Delsarte–Yudin and Cohn–Woo three-point bounds for 30 axes on ℝP⁷ with the exponential repulsion exp(−2r)

N = 30 undirected axes in ℝ⁸ act as classical particles. Two at an angle θ have the distance r = sin θ. The energy E sums exp(−2r) over all 435 pairs, and E₀ is its minimum.

Bounds are rounded outwards (lower ones down, upper ones up). The percentages that pairs and triples leave or close come from the printed bounds.

Write exp(−2r) as f(t), with t = cos²θ. The zonal polynomials of ℝP⁷ are P₁ = (8t − 1)/7, P₂ = (40t² − 20t + 1)/21, P₃ = (896t³ − 840t² + 180t − 5)/231, P₄ = (3840t⁴ − 5376t³ + 2240t² − 280t + 5)/429, … By the addition theorem, each structure factor S_k = 1 + (1/15) Σ_pairs P_k(t) is a sum of squares. For h = Σ c_k P_k,
E = 450 c₀ − 15 h(1) + Σ_pairs (f − h) + 15 Σ_(k≥1) c_k S_k,
so E₀ ≥ 450 c₀ − 15 h(1) if h ≤ f and c₁, c₂, … ≥ 0.

Where should h touch f? The uniform moments are ⟨t^j⟩ = 1/8, 3/80, … If S₁ to S_m vanished, a particle's 29 partners would have Σ t^j = 30⟨t^j⟩ − 1 = 11/4, 1/8, … up to j = m. Rule m, the Gauss or Radau quadrature for these sums, puts w partners at each root t of a polynomial. As f's derivatives are nonnegative, its Hermite interpolant there is an h ≤ f. Each has c_k ≥ 0, and proves E₀ ≥ 15 Σ w f. The last column is the rule's own 1 + Σ w P_(m+1)(t), which no real configuration can make negative. All entries are calculated from the unrounded t and w.
m | polynomial | t (w) | f(t) | lower bound | S_(m+1)
1 | 116t − 11 | 0.095 (29) | 0.1491 | 64.8797 | 0.26
At m = 2 the rule needs w = −32 at t = 0. Rule 1 has S₃ = 1.7, S₄ = 0.62, S₅ = 1.2, S₆ = 0.99, S₇ = 0.95, and nothing negative up to k = 12, so by duality those degrees add nothing.

The tangent at t = 0.1 is, to 6 decimals,
h = 0.149963 + 0.158075(t − 0.1)
= 0.134156 + 0.158075t
= 0.153915 + 0.138316 P₁.
Here f − h = (t − 0.1)² f⁽²⁾(ξ)/2 ≥ 0, h(1) = 0.29223 and E₀ ≥ 64.878.

Rule 1 needs equiangular axes with Σ_z (x·z)(z·y) = (15/4) x·y. Among the 28 triangles on a pair, positive minus negative products of cosines would number (7/4)/√t = 5.6829, so 16.8415 would be positive, which isn't an integer. About one particle, each of its partners would see others at azimuthal cosines 0.235 (×16.841), −0.445 (×11.159), so (from the unrounded values) their structure factors on S⁶ would start 0, 0, 0.36, 0.22, 1.89, 1.58.

For three distinct particles x, y, z let u = x·y, v = x·z, p = y·z − uv and q = (1 − u²)(1 − v²). The zonal polynomials of the azimuths about x become Q₀ = 1, Q₁ = p, Q₂ = (7p² − q)/6, Q₃ = (3p³ − pq)/2, Q₄ = (33p⁴ − 18p²q + q²)/16, Q₅ = (143p⁵ − 110p³q + 15pq²)/48, … Averaged over triples, for i, j of the parity of k, M_k[i, j] = 28⟨u^i v^j Q_k⟩ + ⟨u^(i+j) (1 − u²)^k⟩ is positive semidefinite, by the same addition theorem, and the Gram determinant requires q ≥ p². A semidefinite program adds this up to total degree D, and interval arithmetic verifies its bound (D = 20 lost precision and is left out).
D | moments | nearest shells t (w) with w > 0.06, uncertified | lower bound | seconds
8 | 14 | 0.09 (29) | no gain | 0.2
12 | 33 | 0.09 (29) | no gain | 0.5
16 | 63 | 0.09 (29) | no gain | 1.3

The best of 1000 numerical descents has, numerically, 5 kinds of site (12 + 9 + 6 + 2 + 1), with t from 0.01 to 0.185. Its verified energy gives 64.8797 ≤ E₀ ≤ 64.9470. Random positions average 68.740, so the correlation energy (the amount that the upper bound saves) is 3.793. Pairs alone leave 1.8% of the correlation energy. Triples close 0% of that at D = 8, 0% at D = 12 and 0% at D = 16, leaving 1.8%.